Two-electron density-matrix bounds for chlorobenzene (C₆H₅Cl), (10e, 10o)

The model geometry is planar C2v, with these bond lengths in Å: C1–Cl 1.73; C1–C2, C1–C6 1.39; C2–C3, C5–C6 1.38; C3–C4, C4–C5 1.38; C2–H1, C6–H5 1.08; C3–H2, C5–H4 1.08; C4–H3 1.08. Angles: C6–C1–C2 121°, C3–C2–C1 119°, H1–C2–C1 120°, H2–C3–C2 119°. H is the Coulomb Hamiltonian of 10 electrons in the 10 natural orbitals of a ¹A₁ CASSCF/6-31G solution, with 24 inner orbitals (14 a₁, 2 b₁, 8 b₂) kept full. This finite model is defined by its integrals in double precision, and its lower bounds say nothing about the continuum.

Orbitals (C2v labels; main atomic weights):
1 (a₁): σ(C3–C4, C4–C5); C3/C5 2p 41%, C4 2s 26%, C4 2p 21%
2 (b₂): σ(C3–C4, C4–C5); C4 2p 49%, C3/C5 2p 37%
3 (b₁): π(C–C); C3/C5 2p 35%, C2/C6 2p 31%, C4 2p 18%
4 (b₁): π(C–C); C1 2p 34%, C4 2p 31%, C2/C6 2p 18%
5 (a₂): π(C2–C3, C5–C6); C2/C6 2p 51%, C3/C5 2p 49%
6 (a₂): π*(C2–C3, C5–C6); C3/C5 2p 51%, C2/C6 2p 49%
7 (b₁): π*(C–C); C1 2p 34%, C4 2p 31%, C2/C6 2p 20%
8 (b₁): π*(C–C); C3/C5 2p 35%, C2/C6 2p 30%, C4 2p 19%
9 (a₁): σ*(C3–C4, C4–C5); C4 2s 38%, C3/C5 2p 28%, C3/C5 2s 19%
10 (b₂): σ*(C3–C4, C4–C5); C4 2p 46%, C3/C5 2p 28%

The determinant Φ with occupations |2222200000⟩ lies at −689.4964 hartree. E is H's lowest singlet eigenvalue, in millihartree (mEh) from there, and −E will be called the correlation energy. How closely does each positivity condition bound E, and what does it forbid?

Energy bounds are rounded outwards (lower ones down, upper ones up). The gaps and percentages that follow come from the printed numbers, and are rounded down where marked ≥.

⟨H⟩ is linear in the one- and two-electron density matrices (the moments), so its minimum under conditions that every state obeys is a lower bound, here certified in interval arithmetic. The minimizing moments are called the optimum. With annihilators a, occupations n = a†a and their total N, ⟨B†B⟩ ≥ 0 for any linear combination B of monomials aa (D), a†a† (Q) or a†a (G). For aaa (T1) or a†aa (T2), the three-electron terms cancel in ⟨B†B + BB†⟩ ≥ 0. The moments are spin-invariant, and obey the sum rules ⟨X(N − 10)⟩ = ⟨XS_z⟩ = 0 for X = 1 or a†a. So the 10 electrons form 15 singlet and 30 triplet pairs, as do the 10 holes. The 722 distinct moments fill blocks of these sizes.
operators | A₁ | A₂ | B₁ | B₂
D, Q, spin 0 | 19 | 12 | 12 | 12
D, Q, spin 1 | 9 | 12 | 12 | 12
G, spin 0 | 28 | 24 | 24 | 24
G, spin 1 | 28 | 24 | 24 | 24
T1, spin 1/2 | 82 | 82 | 84 | 82
T1, spin 3/2 | 32 | 32 | 24 | 32
T2, spin 1/2 | 248 | 248 | 256 | 248
T2, spin 3/2 | 114 | 114 | 108 | 114

H couples Φ by V = 105 mEh to a function with occupations |2221111000⟩ that lies Δ = 698 above it, so those two alone reach about Δ/2 − √(V² + Δ²/4) = −15. Full CI (4,956 ¹A₁ functions) gives a state Ψ with the leading weights |2222200000⟩ 0.871, |2221111000⟩ 0.028, |2222020000⟩ 0.021, |2220202000⟩ 0.019, |2212110100⟩ 0.012, |2211201100⟩ 0.011 and occupations 1.985, 1.980, 1.959, 1.904, 1.903, 0.099, 0.097, 0.039, 0.019, 0.016. Ψ proves E ≤ −128.713 and is numerically exact, so a lower bound's gap to that is its own slack. Among cheaper upper bounds, CISD (99 functions) gives −117.2, CISDT (527 functions) gives −119.0 and CISDTQ (1,699 functions) gives −128.32.

In the ladder, Pauli caps each spin orbital at one electron. An eigenvalue is the least value of a condition's mean square over B with coefficients of norm 1, and the last column has those below −10⁻⁵ of the next two conditions, at each optimum.
conditions | E ≥ | gap | gap over −E | seconds | eigenvalues
D | −5449 | 5320.287 | 4133% | 0.2 | Q −3.9, G −20
D+Pauli | −4646 | 4517.287 | 3510% | 0.2 | Q −1.0, G −7.4
DQ | −2298 | 2169.287 | 1685% | 0.2 | G −4.0, T1 −0.50
DG | −160.0 | 31.287 | 24% | 0.3 | Q −0.049, T1 −0.050
DQG | −154.5 | 25.787 | 20% | 0.3 | T1 −0.015, T2 −0.022
DQG+T1 | −138.05 | 9.337 | 7.3% | 1 | T2 −0.0042
DQG+T2 | −129.989 | 1.276 | 0.99% | 7.4 | –
DQG+T1+T2 | −129.989 | 1.276 | 0.99% | 9.1 | –

D alone lets orbital 2 [σ(C3–C4, C4–C5)] hold 4.57 electrons, and Pauli closes 15% of the D gap.

The D+Pauli optimum violates Q, for example on orbitals 1, 2 [σ(C3–C4, C4–C5)]. For B = a†₁↑a†₂↓, B†B = (1−n₁↑)(1−n₂↓) = 1 − n₁↑ − n₂↓ + n₁↑n₂↓ has the mean 0.002 in Ψ, but −0.999 in that optimum. In all, Q closes 52% of the D+Pauli gap. Imposing this inequality alone gives E ≥ −4388, or 11% of the gain from Q. All of Q on these 2 orbitals gives E ≥ −3810, or 36% of that gain.

The DQ optimum violates G, for example on orbitals 5 [π(C2–C3, C5–C6)] and 9 [σ*(C3–C4, C4–C5)]. For B = a†₅↑a₉↓, B†B = (1−n₅↑)n₉↓ = n₉↓ − n₅↑n₉↓ has the mean 0.001 in Ψ, but −1.172 in that optimum. In all, G closes 99% of the DQ gap. Imposing this inequality alone gives E ≥ −2295, or 0.1% of the gain from G. All of G on these 2 orbitals gives E ≥ −2295, or 0.1% of that gain.

The DG optimum violates Q, for example on orbitals 2 [σ(C3–C4, C4–C5)], 5 [π(C2–C3, C5–C6)] and 6 [π*(C2–C3, C5–C6)]. Take B₁ = a†₆↑a†₆↓, B₂ = a†₅↑a†₅↓ and B₃ = a†₂↑a†₂↓.
rounded mean of | Ψ | DG
B₁†B₁ = (1−n₆↑)(1−n₆↓) = 1 − n₆↑ − n₆↓ + n₆↑n₆↓ | 0.928 | 0.931
B₂†B₂ = (1−n₅↑)(1−n₅↓) = 1 − n₅↑ − n₅↓ + n₅↑n₅↓ | 0.026 | 0.028
B₃†B₃ = (1−n₂↑)(1−n₂↓) = 1 − n₂↑ − n₂↓ + n₂↑n₂↓ | 0.004 | 0.002
B₁†B₂ = a₆↓a₆↑a†₅↑a†₅↓ = a†₅↑a†₅↓a₆↓a₆↑ | −0.147 | −0.155
B₁†B₃ = a₆↓a₆↑a†₂↑a†₂↓ = a†₂↑a†₂↓a₆↓a₆↑ | −0.008 | −0.060
B₂†B₃ = a₅↓a₅↑a†₂↑a†₂↓ = a†₂↑a†₂↓a₅↓a₅↑ | 0.002 | −0.004
For B = B₁ + 3B₂ + 3B₃, the last column gives ⟨B†B⟩ = 0.931 + 9×0.028 + 9×0.002 − 6×0.155 − 6×0.060 − 18×0.004 = −0.161, against 0.304 in Ψ. In all, Q closes 18% of the DG gap. Imposing this 3×3 block alone gives E ≥ −159.8, or 3.6% of the gain from Q. All of Q on these 3 orbitals gives E ≥ −159.8, or 3.6% of that gain.

The DQG optimum violates T1, for example on orbitals 3, 4 [π(C–C)], 5 [π(C2–C3, C5–C6)], 6 [π*(C2–C3, C5–C6)] and 7 [π*(C–C)]. Take B₁ = a₅↑a₄↑a₃↑ and B₂ = a₇↑a₆↑a₃↑ (braces are anticommutators).
rounded mean of | Ψ | DQG
{B₁†, B₁} = n₃↑n₄↑n₅↑ + (1−n₃↑)(1−n₄↑)(1−n₅↑) = 1 − n₃↑ − n₄↑ − n₅↑ + n₃↑n₄↑ + n₃↑n₅↑ + n₄↑n₅↑ | 0.893 | 0.906
{B₂†, B₂} = n₃↑n₆↑n₇↑ + (1−n₃↑)(1−n₆↑)(1−n₇↑) | 0.013 | 0.006
{B₁†, B₂} = [n₃↑ + (1−n₃↑)]a†₄↑a†₅↑a₇↑a₆↑ = a†₄↑a†₅↑a₇↑a₆↑ | −0.073 | −0.096
In the last column the cross term's size exceeds the Cauchy–Schwarz limit √(0.906×0.006) = 0.074. For B = B₁ + 7B₂, ⟨B†B + BB†⟩ = 0.906 + 49×0.006 − 14×0.096 = −0.144, against 0.508 in Ψ. In all, T1 closes 64% of the DQG gap. Imposing this 2×2 block alone gains next to nothing. All of T1 on these 5 orbitals gives E ≥ −152.8, or 10% of the gain from T1.

The DQG optimum violates T2, for example on orbitals 4 [π(C–C)], 6 [π*(C2–C3, C5–C6)] and 8 [π*(C–C)]. For B = a†₆↓a₈↑a₄↑, {B†, B} = n₄↑(1−n₆↓)n₈↑ + (1−n₄↑)n₆↓(1−n₈↑) = n₆↓ − n₄↑n₆↓ + n₄↑n₈↑ − n₆↓n₈↑ has the mean 0.009 in Ψ, but −0.004 in that optimum. In all, T2 closes 95% of the DQG gap. Imposing this inequality alone gains next to nothing. All of T2 on these 3 orbitals gives E ≥ −154.1, or 1.6% of the gain from T2.

T2 closes 86% of the DQG+T1 gap. Its eigenvalue −0.0042 at that optimum belongs to B = 0.30 a†₇↓a₆↓a₆↑ + 0.29 a†₈↓a₆↓a₆↑ + 0.27 a†₅↓a₆↑a₃↓ − 0.22 a†₄↑a₆↑a₅↑ − 0.22 a†₆↓a₈↓a₅↑ + …

The optima's moments, here and above, are uncertified. In this selection, n with no arrow counts both spins, and S is an orbital's spin.
rounded mean of | Ψ | DQG+T1+T2 | DQG+T1 | DQG | DQ
n₁ | 1.985 | 1.985 | 1.983 | 1.979 | 1.000
n₂ | 1.980 | 1.979 | 1.973 | 1.976 | 1.000
n₃ | 1.959 | 1.958 | 1.957 | 1.948 | 1.000
n₄ | 1.904 | 1.901 | 1.896 | 1.891 | 1.000
n₅ | 1.903 | 1.900 | 1.896 | 1.891 | 1.000
n₆ | 0.099 | 0.101 | 0.109 | 0.112 | 1.000
n₇ | 0.097 | 0.099 | 0.108 | 0.110 | 1.000
n₈ | 0.039 | 0.040 | 0.039 | 0.048 | 1.000
n₉ | 0.019 | 0.020 | 0.021 | 0.023 | 1.000
n₁₀ | 0.016 | 0.017 | 0.018 | 0.021 | 1.000
a†₆↑a†₆↓a₅↓a₅↑ | −0.147 | −0.147 | −0.152 | −0.152 | 0.000
a†₇↑a†₇↓a₄↓a₄↑ | −0.137 | −0.138 | −0.143 | −0.141 | −0.638
a†₁₀↑a†₁₀↓a₂↓a₂↑ | −0.048 | −0.049 | −0.056 | −0.061 | 0.000
S₄·S₆ | −0.022 | −0.022 | −0.024 | −0.029 | 0.000
S₅·S₇ | −0.022 | −0.022 | −0.024 | −0.028 | 0.000

So −129.989 ≤ E ≤ −128.713. CISD provably holds at least 117.2/154.5 ≥ 75.8% of the correlation energy by DQG, and 117.2/129.989 ≥ 90.1% by DQG+T1+T2.